A random-field ferromagnet on the checkerboard lattice, repeating every 18 sites

The infinite checkerboard lattice consists of the integer points (x, y) with x + y odd, with metric R² = x² + y². Only symmetries that also keep the grid of points with x and y both even count. Spins σ = ±1 have H = −Σ J σσ′ − Σ η σ, with bonds on the pairs at R² = 2 and those at 4 with a grid point at their midpoint. The couplings have periods (6,0) and (0,6). A cell's sites are a (1,0), b (3,0), c (5,0), d (0,1), e (2,1), f (4,1), g (1,2), h (3,2), i (5,2), j (0,3), k (2,3), l (4,3), m (1,4), n (3,4), o (5,4), p (0,5), q (2,5), r (4,5). Two letters name a bond, which may cross into the next cell. Unless listed, J = 1 and η = 0.

Sample 1: η = 1 on d, k, p; η = −2 on r; η = 2 on b; η = −3 on m; η = 3 on l; η = 4 on q; η = −5 on n; η = 5 on e; η = −6 on a, j.
Sample 2: η = 1 on c, p; η = 2 on i; η = −3 on h; η = −4 on m, q; η = 4 on a; η = 5 on d; η = 6 on j.
Sample 3: η = −1 on m; η = 1 on r; η = 2 on f, q; η = 3 on l; η = 4 on n; η = −5 on i; η = −6 on h; η = 6 on e.
Sample 4: η = −1 on b, h, q; η = 1 on a, i; η = 2 on f; η = −3 on l; η = 3 on c, g; η = 4 on n; η = −6 on j.

Bound each sample's ground-state energy per cell, E₀, over all configurations of the infinite lattice.

Per cell, E = −S + 2W, where S is the sum of the strengths |J| and |η|, and W is that sum over the broken (positive) terms. A path of bonds between opposite fields, written [a…b], must break a bond or an end's field. If such paths are weighted so that those through each term add to at most its strength, their total weight is at most W. Those tried here repeat no letter and have at most 6 terms.

Sample 1 has S = 93. Its shortest candidates have 3 terms ([ab], [ad], [ae], [ap], [aq], [br], [dj], [jp], [km], [kn], [ln], [lr], [mp], [mq], [nq]), and the best weights give W ≥ 11. Breaking ab, ae, aq, br, ln, lr, mq, nq, d, k, p in every cell (a single letter is a field) would pay for these, but gives [acb] no break. Allowing up to 4, 5 terms (77, 344 candidates) gives 16, 17.
The certificate puts weight 1 on [aq], [ae], [ab], [dj], [ln], [lr], [mp], [mq], [nq], [acb], [ebr], [ekm], [jgk], [lon], [nkq], [adge], [ehij]. So E₀ ≥ −93 + 2·17 = −59.
Setting σ = −1 on the whole cell breaks b, d, e, k, l, p, q, so W = 17 and E₀ = −59. The shortest paths proved 65% of W.

Sample 2 has S = 84. Its shortest candidates have 3 terms ([aq], [hi], [jm], [mp]), and the best weights give W ≥ 4. Breaking aq, hi, jm, mp in every cell would pay for these, but gives [aeh] no break. Allowing up to 4, 5 terms (31, 182 candidates) gives 9, 11.
The certificate puts weight 1 on [aq], [hi], [jm], [mp], [aeq], [abq], [dgh], [hli], [jom], [crnm], [jgkq]. So E₀ ≥ −84 + 2·11 = −62.
Setting σ = +1 on the whole cell breaks h, m, q, so W = 11 and E₀ = −62. The shortest paths proved 36% of W.

Sample 3 has S = 84. Its shortest candidates have 3 terms ([eh], [fh], [fi], [hl], [il], [mn], [mq]), and the best weights give W ≥ 6. Breaking eh, fh, fi, hl, il, m in every cell would pay for these, but gives [egh] no break. Allowing up to 4, 5 terms (39, 180 candidates) gives 8, 11.
The certificate puts weight 1 on [eh], [fi], [fh], [hl], [il], [mq], [egi], [ekh], [hgkn], [idcr], [ijol]. So E₀ ≥ −84 + 2·11 = −62.
Setting σ = −1 only on h, i breaks di, eh, fh, fi, gh, gi, hk, hl, ij, il, m, so W = 11 and E₀ = −62. The shortest paths proved 55% of W.

Sample 4 has S = 80. Its shortest candidates have 3 terms ([ab], [aq], [bc], [bf], [fh], [fl], [gh], [gj], [hi], [ij], [il], [ln], [nq]), and the best weights give W ≥ 7. Breaking fl, gj, ln, b, h, i, q in every cell would pay for these, but gives [adj] no break. Allowing up to 4 terms (68 candidates) gives 12.
The certificate puts weight 1 on [bf], [fl], [gj], [gh], [ij], [ln], [nq], [apj], [crl], [gdj], [jmn], [jon]. So E₀ ≥ −80 + 2·12 = −56.
Setting σ = +1 on the whole cell breaks b, h, j, l, q, so W = 12 and E₀ = −56. The shortest paths proved 58% of W.

All this took 0.2 s, with the cell's paths already listed.